Bounds from closed walks for the Hubbard model on a chain with four-rings and five sites per cell at n = 1

Spin-½ electrons move on an infinite one-dimensional lattice with sites A, B, C, D and E in each cell. Each cell's bonds, with the far end's cell offset in brackets, are of two types:
  α: A–B, B–C, A–B(1), C–B(1), with t = 1
  β: A–D, C–E, with t = 2
Coordination numbers are 3 for A and C, 4 for B, and 1 for D and E.

  H = −Σ_bonds t T_ij + Σ_sites U d_i,

with T_ij = Σ_σ (c†_iσ c_jσ + h.c.), n_i = n_i↑ + n_i↓ and d_i = n_i↑ n_i↓. Here U = 8. There is n = 1 electron per site, and e is the ground-state energy per site. What do closed walks prove about e and ⟨d⟩?

Bounds are rounded outwards (lower ones down, upper ones up). Gaps come from the printed bounds, as does the percentage after “at least”, which is rounded down.

The Langer–Mattis bound. The lattice is bipartite, with A and C on one side and B, D and E on the other, so averaging over particle–hole conjugation makes every ⟨n_iσ⟩ = ½. Then b_iσ = (2n_i,−σ − 1)c_iσ has {b, b†} = 1 and ⟨{c, b†}⟩ = 0, so c and b obey Pauli's principle as two orbitals would. Since d = (c†b + b†c)/4 + n_σ/2, H is quadratic in them apart from U/4 per site, and a level ε of the hopping matrix gives the block [[ε, 1], [1, 0]] for each spin. Filling the negative levels gives
  e ≥ 2 − avg √(ε² + 4),
where avg is the mean over that matrix's spectrum. The Fermi sea in a staggered magnetic field ±Δ has ⟨d_i⟩ = ¼ − m_i², m_i being its staggered shift of ⟨n_i↑⟩. With |U|m² ≥ 2Δm − Δ²/|U|,
  e ≤ 2 + Δ²/8 − avg √(ε² + Δ²).

At wave number k the levels solve ε⁵ − (12 + 4 cos k)ε³ + (32 + 16 cos k)ε = 0. Let w count the walks of j steps to each site, weighted by the product of their t. Then Σw², averaged over the start, is M_2j = avg ε^2j.
  From A (and likewise C), by j:
    1: 2 on D; 1 on B, B(1). Σw² = 6.
    2: 6 on A; 2 on C; 1 on A(−1), C(−1), A(1), C(1). Σw² = 44.
    3: 12 on D; 10 on B, B(1); 4 on E; 2 on B(−1), D(−1), E(−1), D(1), E(1), B(2). Σw² = 384.
    4: 44 on A; 28 on C; 16 on A(−1), C(−1), A(1), C(1); 2 on A(−2), C(−2), A(2), C(2). Σw² = 3760.
    5: 104 on B, B(1); 88 on D; 56 on E; 36 on B(−1), B(2); 32 on D(−1), E(−1), D(1), E(1); 4 on B(−2), D(−2), E(−2), D(2), E(2), B(3). Σw² = 39296.
    6: 384 on A; 320 on C; 204 on A(−1), C(−1), A(1), C(1); 48 on A(−2), C(−2), A(2), C(2); 4 on A(−3), C(−3), A(3), C(3). Σw² = 425600.
  From B, by j:
    1: 1 on A(−1), C(−1), A, C. Σw² = 4.
    2: 4 on B; 2 on B(−1), D(−1), E(−1), D, E, B(1). Σw² = 40.
    3: 10 on A(−1), C(−1), A, C; 2 on A(−2), C(−2), A(1), C(1). Σw² = 416.
    4: 40 on B; 24 on B(−1), B(1); 20 on D(−1), E(−1), D, E; 4 on B(−2), D(−2), E(−2), D(1), E(1), B(2). Σw² = 4448.
    5: 104 on A(−1), C(−1), A, C; 36 on A(−2), C(−2), A(1), C(1); 4 on A(−3), C(−3), A(2), C(2). Σw² = 48512.
    6: 416 on B; 280 on B(−1), B(1); 208 on D(−1), E(−1), D, E; 80 on B(−2), B(2); 72 on D(−2), E(−2), D(1), E(1); 8 on B(−3), D(−3), E(−3), D(2), E(2), B(3). Σw² = 536832.
  From D (and likewise E), by j:
    1: 2 on A. Σw² = 4.
    2: 4 on D; 2 on B, B(1). Σw² = 24.
    3: 12 on A; 4 on C; 2 on A(−1), C(−1), A(1), C(1). Σw² = 176.
    4: 24 on D; 20 on B, B(1); 8 on E; 4 on B(−1), D(−1), E(−1), D(1), E(1), B(2). Σw² = 1536.
    5: 88 on A; 56 on C; 32 on A(−1), C(−1), A(1), C(1); 4 on A(−2), C(−2), A(2), C(2). Σw² = 15040.
    6: 208 on B, B(1); 176 on D; 112 on E; 72 on B(−1), B(2); 64 on D(−1), E(−1), D(1), E(1); 8 on B(−2), D(−2), E(−2), D(2), E(2), B(3). Σw² = 157184.
So M_2 = (2 × 6 + 4 + 2 × 4)/5 = 4.8, M_4 = (2 × 44 + 40 + 2 × 24)/5 = 35.2, M_6 = (2 × 384 + 416 + 2 × 176)/5 = 307.2, M_8 = (2 × 3760 + 4448 + 2 × 1536)/5 = 3008, M_10 = 31436.8 and M_12 = 340480.

In x = ε², the square root has negative even derivatives and positive odd ones. So Gauss's quadrature overestimates its mean, and Radau's, with an extra node at x = 0, underestimates it.
  One Gauss node, at M_2: e ≥ 2 − √(4.8 + 4) ≥ −0.9665.
  One Radau node, at M_4/M_2 = 22/3 with weight M_2²/M_4 = 36/55, and Δ = 3.4: 2 + 1.445 − (19/55) × 3.4 − (36/55)√(22/3 + 11.56) gives e ≤ −0.5746.
More nodes are zeros of the orthogonal polynomials P_(j+1) = εP_j − a_j P_(j−1), with a_j = 4.8, 38/15, 230/57, 1758/437, 5206/6739, 305762/40141. Each sum is of weight × square root, and its bound is certified from unrounded values.
  Gauss, to M_6: 19x² − 216x + 368 = 0 at 2.08674 and 9.28169; 0.62289 × 2.46713 + 0.37711 × 3.64441 ≈ 2.91109, so e ≥ −0.9111.
  Radau, to M_8, Δ = 3.4: 23x² − 354x + 1124 = 0 at 4.47797 and 10.91334; 0.20854 × 3.40000 + 0.59631 × 4.00474 + 0.19515 × 4.74061 ≈ 4.02223, so e ≤ −0.5772.
  Gauss, to M_10: 293x³ − 4736x² + 16892x − 4384 = 0 at 0.28134, 4.79803 and 11.08446; 0.24896 × 2.06914 + 0.57186 × 2.96615 + 0.17918 × 3.88387 ≈ 2.90727, so e ≥ −0.9073.
  Radau, to M_12, Δ = 3.4: 137x³ − 3258x² + 23960x − 53048 = 0 at 4.13336, 8.14217 and 11.50550; 0.20048 × 3.40000 + 0.53428 × 3.96148 + 0.13679 × 4.43871 + 0.12845 × 4.80266 ≈ 4.02224, so e ≤ −0.5772.
Walks of 16, 24 or 32 steps give −0.9072 ≤ e ≤ −0.5772, in <0.1 s. By Radau's rule the lower formula is at most −0.9071.

Anderson's bound instead spreads one cell of H − μN over equivalent terms of an operator h on the sites A0 B0 C0 D0 E0 B1, numbered from 1, and takes its lowest level over all particle numbers. Sites are named by position, so B1 is site B of cell 1. The best weights, at μ = 4, round to
  h = −4(T_12 + T_16 + T_23 + T_36)/4 − 4(T_14 + T_35)/2 + 16(d_1 + d_3)/2 + 8(d_2 + d_6)/2 + 16(d_4 + d_5)/2 − 8(n_1 + n_3)/2 − 4(n_2 + n_6)/2 − 8(n_4 + n_5)/2.
With 0, 1, 2, … electrons the lowest levels are about 0.00, −6.49, −12.61, −17.04, −20.83, −22.61, −24.138, −22.61, −20.83, −17.04, −12.61, −6.49, 0.00. The proved minimum gives e ≥ [−24.1380 + 4 × 5]/5 = −0.8276.
Below, U varies, and the best bounds' gap is relative to |upper bound|.
U | Langer–Mattis | cluster | upper bound | gap
2 | −1.5557 | −1.5411 | −1.4431 | 6.8%
4 | −1.2789 | −1.2332 | −1.0295 | 20%
8 | −0.9072 | −0.8276 | −0.5772 | 43%
16 | −0.5451 | −0.4676 | −0.2970 | 57%
32 | −0.2920 | −0.2425 | −0.1495 | 62%
The cluster is better in every row. At large U the two formulas tend to −9.6/|U| and −4.8/|U|.

At U = 8, a matrix-product state of bond dimension 100 improves the upper bound to −0.7834, so at least 62% of the gap between the two 32-step bounds lies on the upper side. Thus −0.8276 ≤ e ≤ −0.7834. The lower bound comes from the cluster, as worked above. Since e is concave in U with slope ⟨d⟩, the chord to U = 16 gives ⟨d⟩ ≥ (−0.4676 + 0.7834)/8 ≥ 0.039, and that to U = 4 gives ⟨d⟩ ≤ (−0.7834 + 1.2332)/4 ≤ 0.113. Uncertified, the lower formula's slope is 0.070, and the best trial state has 0.072.